A quantum dot with 10 nuclei, in a field

An electron spin 1/2 has H = 70 Sᶻ + Σ A S·I (model values, MHz) with 1 × ⁷⁵As (I = 3/2, A = 10), 1 × ⁷¹Ga (I = 3/2, A = 6), 4 × ¹¹⁵In (I = 9/2, A = 5) and 4 × ²⁷Al (I = 5/2, A = 2). Bound the lowest energy E at M = Sᶻ + Σ Iᶻ = −45/2, 1/2 and 45/2.

Bounds are rounded outwards (lower ones down, upper ones up), and the pieces' minima and the coefficients in Hψ/ψ are rounded down. Gains and percentages come from the printed bounds.

A star of bonds has no sign problem, so by Perron–Frobenius each group's total spin K is maximal in the lowest state, K = (3/2, 3/2, 18, 10). Give each a piece A S·K + βSᶻ − μm, with m = Sᶻ + Kᶻ. These sum to H − μM if Σβ = 70 + 3μ, and then E ≥ μM + the sum of their minima. Their lower Breit–Rabi levels are −A/4 − μm − ½√(A²(K+½)² + 2Aβm + β²), or AK/2 ± β/2 − μm in the stretched states m = ±(K+½). With μ = 0, β = (40, 24, 0, 6) gives E ≥ −28.958 − 17.375 − 47.500 − 13.776 = −107.609 at every M.

Barta's bound is E ≥ min Hψ/ψ for any ψ > 0, with the off-diagonal elements made negative. View a group as 2K qubits with n up, and take ψ = Π zⁿ. To the diagonal energy, flip-flops add −Σ|A|z(2K − n)/2 with the electron up, and −Σ|A|n/(2z) with it down.

M = −45/2. The basis state Sᶻ = 1/2, Kᶻ = (−3/2, −3/2, −18, −2) gives E ≤ (70 − 10×3/2 − 6×3/2 − 5×18 − 2×2)/2 = −24. With μ = −1.4 the minima are:
  A = 10, β = 5, at m = −1: −2.5 − 1.4 − ½√(20² − 100 + 5²) ≥ −12.914
  A = 6, β = 4, at m = −1: −1.5 − 1.4 − ½√(12² − 48 + 4²) ≥ −8.192
  A = 5, β = 41, at m = −23/2: −1.25 − 16.1 − ½√(92.5² − 4715 + 41²) ≥ −54.506
  A = 2, β = 15.8, at m = −17/2: −0.5 − 11.9 − ½√(21² − 537.2 + 15.8²) ≥ −18.594
So E ≥ −12.914 − 8.192 − 54.506 − 18.594 + 31.5 = −62.706. With z = (0.79, 0.38, 0.3, 0.1), Hψ/ψ is at least:
  electron up, Σn = 8: −76.27 + 8.95n₁ + 4.14n₂ + 3.25n₃ + 1.1n₄, least at (0, 0, 0, 8): −67.47
  electron down, Σn = 9: 32 − 11.33n₁ − 10.895n₂ − 10.834n₃ − 11n₄, least at (3, 0, 0, 6): −67.99
So E ≥ −67.99 by Barta. Diagonalizing 208 states certifies [−52.520, −52.519], with ⟨Kᶻ⟩ ≈ (−0.71, −0.92, −12.05, −8.91).

M = 1/2. The basis state Sᶻ = −1/2, Kᶻ = (3/2, 3/2, 8, −10) gives E ≤ −(70 + 10×3/2 + 6×3/2 + 5×8 − 2×10)/2 = −57. With μ = −0.9 the minima are:
  A = 10, β = 4, at m = 1: −2.5 + 0.9 − ½√(20² + 80 + 4²) ≥ −12.736
  A = 6, β = 4, at m = 0: −1.5 − ½√(12² + 4²) ≥ −7.825
  A = 5, β = 38.3, at m = 7/2: −1.25 + 3.15 − ½√(92.5² + 1340.5 + 38.3²) ≥ −51.401
  A = 2, β = 21, at m = −9/2: −0.5 − 4.05 − ½√(21² − 378 + 21²) ≥ −15.775
So E ≥ −12.736 − 7.825 − 51.401 − 15.775 − 0.45 = −88.187. With z = (1.5, 1.5, 1.5, 1), Hψ/ψ is at least:
  electron up, Σn = 31: −223 + 12.5n₁ + 7.5n₂ + 6.25n₃ + 2n₄, least at (0, 0, 11, 20): −114.25
  electron down, Σn = 32: 32 − 8.334n₁ − 5n₂ − 4.167n₃ − 2n₄, least at (3, 3, 26, 0): −116.344
So E ≥ −116.344 by Barta. Diagonalizing 672 states certifies [−80.5264, −80.5263], with ⟨Kᶻ⟩ ≈ (0.65, 0.46, 4.16, −4.49).

M = 45/2. The basis state Sᶻ = −1/2, Kᶻ = (3/2, 3/2, 18, 2) gives E ≤ −(70 + 10×3/2 + 6×3/2 + 5×18 + 2×2)/2 = −94. With μ = −0.5 the minima are:
  A = 10, β = 19, at m = 1: −2.5 + 0.5 − ½√(20² + 380 + 19²) ≥ −18.890
  A = 6, β = 11, at m = 1: −1.5 + 0.5 − ½√(12² + 132 + 11²) ≥ −10.963
  A = 5, β = 22, at m = 27/2: −1.25 + 6.75 − ½√(92.5² + 2970 + 22²) ≥ −49.296
  A = 2, β = 16.5, at m = 11/2: −0.5 + 2.75 − ½√(21² + 363 + 16.5²) ≥ −14.154
So E ≥ −18.890 − 10.963 − 49.296 − 14.154 − 11.25 = −104.553. With z = (3.72, 6.87, 8.45, 22.6), Hψ/ψ is at least:
  electron up, Σn = 53: −1362.13 + 23.6n₁ + 23.61n₂ + 23.625n₃ + 23.6n₄, least at (3, 3, 27, 20): −110.625
  electron down, Σn = 54: 32 − 6.345n₁ − 3.437n₂ − 2.796n₃ − 1.045n₄, least at (3, 3, 36, 12): −110.542
So E ≥ −110.625 by Barta. Diagonalizing 208 states certifies [−98.446, −98.445], with ⟨Kᶻ⟩ ≈ (1.34, 1.31, 15.44, 4.86).

Each bound's distance from the upper end of E's enclosure, relative to that end's gain below the basis state. The last two bounds optimize a log ψ that is quadratic in the n's:
M | gain | pieces | Barta | quadratic, lower | quadratic, upper
−45/2 | 28.519 | 36% | 54% | −52.72 (0.70%) | −52.519 (<0.01%)
1/2 | 23.5263 | 33% | 152% | −80.87 (1.5%) | −80.5253 (<0.01%)
45/2 | 4.445 | 137% | 274% | −100.20 (39%) | −98.431 (0.31%)